Supersymmetric fermions on a graph of seven sites and twelve bonds

Spinless fermions may not occupy both ends of a bond, and the bonds are 1–2, 1–3, 2–4, 2–5, 2–6, 2–7, 3–4, 3–5, 3–6, 3–7, 4–5, 6–7. Pᵢ projects on the states with all neighbours of i empty, and H = Σᵢ λᵢ²Pᵢ + Σ λᵢλⱼ(Pᵢc†ᵢcⱼPⱼ + h.c.), the second sum over bonds. Find the lowest eigenvalue E₀, and the particle numbers N at which it occurs, for
  (a) λ = (2, 2, 2, 3, 3, 3, 3)
  (b) λ = (1, 1, 1, 3, 3, 3, 3)
  (c) λ = (2, 3, 3, 3, 3, 3, 3)
  (d) λ = (1, 1, 1, 1, 1, 1, 1)

(a) Q = Σ λᵢcᵢPᵢ has Q² = 0 and QQ† + Q†Q = H. So H ≥ 0, and Q pairs every state of positive energy with one of the other parity. Counting configurations by N gives Witten's index 1 − 7 + 9 − 4 = −1, so E₀ = 0. With kets listing the occupied sites, created in ascending order, Q|i⟩ = λᵢ|∅⟩ and
  Q|14⟩ = −3|1⟩ + 2|4⟩; Q|15⟩ = −3|1⟩ + 2|5⟩; Q|16⟩ = −3|1⟩ + 2|6⟩; Q|17⟩ = −3|1⟩ + 2|7⟩; Q|23⟩ = −2|2⟩ + 2|3⟩; Q|46⟩ = −3|4⟩ + 3|6⟩; Q|47⟩ = −3|4⟩ + 3|7⟩; Q|56⟩ = −3|5⟩ + 3|6⟩; Q|57⟩ = −3|5⟩ + 3|7⟩
  Q|146⟩ = 3|14⟩ − 3|16⟩ + 2|46⟩; Q|147⟩ = 3|14⟩ − 3|17⟩ + 2|47⟩; Q|156⟩ = 3|15⟩ − 3|16⟩ + 2|56⟩; Q|157⟩ = 3|15⟩ − 3|17⟩ + 2|57⟩
On N = 1 to 3, Q has the ranks 1, 5, 4, whatever the λ, as rescaling each ket by the product of its λᵢ shows. A sector has as many zero-energy states as configurations, minus the ranks of Q into it and out of it. At N = 1 the number of zero-energy states is 7 − 1 − 5 = 1, namely 2|1⟩ − 10|2⟩ − 10|3⟩ + 3|4⟩ + 3|5⟩ + 3|6⟩ + 3|7⟩. On that state Q gives the coefficients 4 − 20 − 20 + 9 + 9 + 9 + 9 on |∅⟩, and Q† gives −6 + 6 on |14⟩, −6 + 6 on |15⟩, −6 + 6 on |16⟩, −6 + 6 on |17⟩, 20 − 20 on |23⟩, −9 + 9 on |46⟩, −9 + 9 on |47⟩, −9 + 9 on |56⟩, −9 + 9 on |57⟩. All these sums vanish. So E₀ = 0, and it occurs only at N = 1.

(b) Now
  Q|14⟩ = −3|1⟩ + |4⟩; Q|15⟩ = −3|1⟩ + |5⟩; Q|16⟩ = −3|1⟩ + |6⟩; Q|17⟩ = −3|1⟩ + |7⟩; Q|23⟩ = −|2⟩ + |3⟩; Q|46⟩ = −3|4⟩ + 3|6⟩; Q|47⟩ = −3|4⟩ + 3|7⟩; Q|56⟩ = −3|5⟩ + 3|6⟩; Q|57⟩ = −3|5⟩ + 3|7⟩
  Q|146⟩ = 3|14⟩ − 3|16⟩ + |46⟩; Q|147⟩ = 3|14⟩ − 3|17⟩ + |47⟩; Q|156⟩ = 3|15⟩ − 3|16⟩ + |56⟩; Q|157⟩ = 3|15⟩ − 3|17⟩ + |57⟩
On N = 1 to 3, Q has the ranks 1, 5, 4. At N = 1 the number of zero-energy states is 7 − 1 − 5 = 1, namely 2|1⟩ − 37|2⟩ − 37|3⟩ + 6|4⟩ + 6|5⟩ + 6|6⟩ + 6|7⟩. On that state Q gives the coefficients 2 − 37 − 37 + 18 + 18 + 18 + 18 on |∅⟩, and Q† gives −6 + 6 on |14⟩, −6 + 6 on |15⟩, −6 + 6 on |16⟩, −6 + 6 on |17⟩, 37 − 37 on |23⟩, −18 + 18 on |46⟩, −18 + 18 on |47⟩, −18 + 18 on |56⟩, −18 + 18 on |57⟩. All these sums vanish. So E₀ = 0, and it occurs only at N = 1.

(c) Now
  Q|14⟩ = −3|1⟩ + 2|4⟩; Q|15⟩ = −3|1⟩ + 2|5⟩; Q|16⟩ = −3|1⟩ + 2|6⟩; Q|17⟩ = −3|1⟩ + 2|7⟩; Q|23⟩ = −3|2⟩ + 3|3⟩; Q|46⟩ = −3|4⟩ + 3|6⟩; Q|47⟩ = −3|4⟩ + 3|7⟩; Q|56⟩ = −3|5⟩ + 3|6⟩; Q|57⟩ = −3|5⟩ + 3|7⟩
  Q|146⟩ = 3|14⟩ − 3|16⟩ + 2|46⟩; Q|147⟩ = 3|14⟩ − 3|17⟩ + 2|47⟩; Q|156⟩ = 3|15⟩ − 3|16⟩ + 2|56⟩; Q|157⟩ = 3|15⟩ − 3|17⟩ + 2|57⟩
On N = 1 to 3, Q has the ranks 1, 5, 4. At N = 1 the number of zero-energy states is 7 − 1 − 5 = 1, namely 6|1⟩ − 20|2⟩ − 20|3⟩ + 9|4⟩ + 9|5⟩ + 9|6⟩ + 9|7⟩. On that state Q gives the coefficients 12 − 60 − 60 + 27 + 27 + 27 + 27 on |∅⟩, and Q† gives −18 + 18 on |14⟩, −18 + 18 on |15⟩, −18 + 18 on |16⟩, −18 + 18 on |17⟩, 60 − 60 on |23⟩, −27 + 27 on |46⟩, −27 + 27 on |47⟩, −27 + 27 on |56⟩, −27 + 27 on |57⟩. All these sums vanish. So E₀ = 0, and it occurs only at N = 1.

(d) Now
  Q|14⟩ = −|1⟩ + |4⟩; Q|15⟩ = −|1⟩ + |5⟩; Q|16⟩ = −|1⟩ + |6⟩; Q|17⟩ = −|1⟩ + |7⟩; Q|23⟩ = −|2⟩ + |3⟩; Q|46⟩ = −|4⟩ + |6⟩; Q|47⟩ = −|4⟩ + |7⟩; Q|56⟩ = −|5⟩ + |6⟩; Q|57⟩ = −|5⟩ + |7⟩
  Q|146⟩ = |14⟩ − |16⟩ + |46⟩; Q|147⟩ = |14⟩ − |17⟩ + |47⟩; Q|156⟩ = |15⟩ − |16⟩ + |56⟩; Q|157⟩ = |15⟩ − |17⟩ + |57⟩
On N = 1 to 3, Q has the ranks 1, 5, 4. At N = 1 the number of zero-energy states is 7 − 1 − 5 = 1, namely 2|1⟩ − 5|2⟩ − 5|3⟩ + 2|4⟩ + 2|5⟩ + 2|6⟩ + 2|7⟩. On that state Q gives the coefficients 2 − 5 − 5 + 2 + 2 + 2 + 2 on |∅⟩, and Q† gives −2 + 2 on |14⟩, −2 + 2 on |15⟩, −2 + 2 on |16⟩, −2 + 2 on |17⟩, 5 − 5 on |23⟩, −2 + 2 on |46⟩, −2 + 2 on |47⟩, −2 + 2 on |56⟩, −2 + 2 on |57⟩. All these sums vanish. So E₀ = 0, and it occurs only at N = 1.